Stability against breakup of an exciton on a neutral double donor with hole mass 1 and electron mass 1.5 in a plane

Five point charges move in a continuous plane, with H = Σ pᵢ²/2mᵢ + Σᵢ<ⱼ qᵢqⱼ/rᵢⱼ and ħ = 1. Particles 1 to 5 have charges +2, −1, −1, −1, +1 and masses ∞, 1.5, 1.5, 1.5, 1. E is the bottom of the spectrum. No exclusion principle is imposed, as if identical particles were bosons or all had different internal states. Labels such as 12 name groups of particles. Is there a bound state, and by how much?

All bounds are rounded outwards (lower ones down, upper ones up), with T and the required −V rounded up. Percentages come from the printed numbers and, except the first trial function's, are rounded down.

By the HVZ theorem the continuum starts at the lowest breakup into two fragments. A trial energy proves binding only against lower bounds on those. A fragment with no attraction counts as 0, and a pair with attraction −g/r and ν = 1/mᵢ + 1/mⱼ has −2g²/ν. Triples are bounded below by a verified local energy (Barta) or by their pairs, and quadruples by a splitting into triples. Upper bounds come from Gaussians or from their own breakups. Rounded outwards:
12, 13, 14: g = 2, ν = 2/3, energy −12
25, 35, 45: g = 1, ν = 5/3, energy −1.2
123, 124, 134: [−17.9092, −17.8496], at least 48% below its pair 12
125, 135, 145: [−12.0237, −12.0000], not shown to be below its pair 12
235, 245, 345: [−1.3664, −1.3562], at least 13% below its pair 25
1234: [−20.2707, −19.4041]
1235, 1245, 1345: [−18.0806, −17.8496]
2345: [−1.8143, −1.3562]

The breakups, up to symmetry, are:
fragments | their charges | energy
1234 + 5 | −1, +1 | [−20.2707, −19.4041]
123 + 45 | 0, 0 | [−19.1092, −19.0496]
1235 + 4 | +1, −1 | [−18.0806, −17.8496]
235 + 14 | −1, +1 | [−13.3664, −13.3562]
125 + 34 | +2, −2 | [−12.0237, −12.0000]
2345 + 1 | −2, +2 | [−1.8143, −1.3562]
234 + 15 | −3, +3 | 0
The lowest is 1234 + 5. If the lowest breakup has oppositely charged fragments, their 1/r tail binds them. So it's enough to get below the breakups whose fragments aren't oppositely charged, which lie at or above −19.1092 (123 + 45). The fragments 1234 + 5 already do, so the system is bound whatever a trial function gives.

A first trial function is exp(−Σ aᵢⱼrᵢⱼ²), with a₁₂ = a₁₃ = a₁₄ = 5.9, a₂₅ = a₃₅ = a₄₅ = 0.20 and the rest zero. Its kinetic energy is Σaν ≈ (3 × 5.9 × 2/3 + 3 × 0.20 × 5/3) ≈ 12.80. Each ⟨1/r⟩ is √(2π/Ω), where Ω is the pair's resistance in a network of conductances aᵢⱼ: Ω₁₂ = Ω₁₃ = Ω₁₄ = 0.1658, Ω₁₅ = 1.723, Ω₂₃ = Ω₂₄ = Ω₃₄ = 0.3279, Ω₂₅ = Ω₃₅ = Ω₄₅ = 1.776. The potential energy is −6 × 6.156 + 2 × 1.910 + 3 × 4.377 − 3 × 1.881 ≈ −25.63. The total, about −12.83, is 37% short of −20.2707.

Sums of such Gaussians, symmetrized and with every aᵢⱼ locally optimized as a random search adds terms, under a growing cap on their widths, give in ball arithmetic the upper bounds U. Margins are relative, and rounded down.
Gaussians | U | margin below −20.2707 | below −19.4041 (no proof) | seconds
1 | −17.18 | −15.3% | −11.5% | 0.03
4 | −20.11 | −0.793% | 3.63% | 0.2
12 | −20.67 | 1.96% | 6.52% | 0.9
35 | −20.8142 | 2.68% | 7.26% | 2.8
100 | −20.8408 | 2.81% | 7.40% | 10
300 | −20.8442 | 2.82% | 7.42% | 50

U first passes −20.2707 with 12 Gaussians. The system is bound, by at least 0.573. A separate splitting of H into triples gives E ≥ −23.610, so the binding energy is at most 4.21.

In the last trial state (⟨1/r⟩ is rounded so as to raise the energy, and ⟨r⟩ is uncertified):
pairs | qᵢqⱼ | ⟨1/r⟩ | ⟨r⟩ | ⟨r⟩ of the pair alone
12, 13, 14 | −2 | 8.5488 | 0.272 | 0.167
15 | +2 | 2.0966 | 0.748 | –
23, 24, 34 | +1 | 4.1038 | 0.425 | –
25, 35, 45 | −1 | 2.2999 | 0.768 | 0.833
Its potential energy is thus V ≤ −41.687, and its kinetic energy is found to be T ≤ 9.9236/m₂ + 9.9236/m₃ + 9.9236/m₄ + 0.99714/m₅. For other masses the same state, best dilated, gives E ≤ −V²/(4T). That proves binding if it's below each breakup whose fragments don't have opposite charges, since a 1/r tail binds any that do. For a fragment of three or more, lighter particles keep the lower bound, and ones f times as heavy at worst multiply it by f. For example:
change | T | E ≤ | those breakups ≥ | verdict
m₂ × 0.5 | 27.461 | −15.820 | −19.110 (123 + 45) | undecided
m₂ × 0.9 | 21.580 | −20.132 | −19.110 (123 + 45) | bound
m₂ × 1.1 | 20.243 | −21.461 | −20.901 (123 + 45) | bound
m₂ × 2 | 17.537 | −24.773 | −37.019 (123 + 45) | undecided
m₅ × 0.5 | 21.842 | −19.890 | −18.660 (123 + 45) | bound
m₅ × 0.9 | 20.956 | −20.731 | −19.035 (123 + 45) | bound
m₅ × 1.1 | 20.754 | −20.933 | −19.179 (123 + 45) | bound
m₅ × 2 | 20.346 | −21.353 | −19.624 (123 + 45) | bound
m₂, m₃ and m₄ × 0.5 | 40.692 | −10.676 | −18.767 (123 + 45) | undecided
m₂, m₃ and m₄ × 0.9 | 23.050 | −18.848 | −19.059 (123 + 45) | undecided
m₂, m₃ and m₄ × 1.1 | 19.041 | −22.816 | −20.946 (123 + 45) | bound
m₂, m₃ and m₄ × 2 | 10.921 | −39.781 | −37.319 (123 + 45) | bound
At the original masses it's enough that −V ≥ 41.112 > √(4 × 20.845 × 20.2707). The repulsions add up to at most 16.51 and can only raise thresholds, so they could all be 3.4% stronger.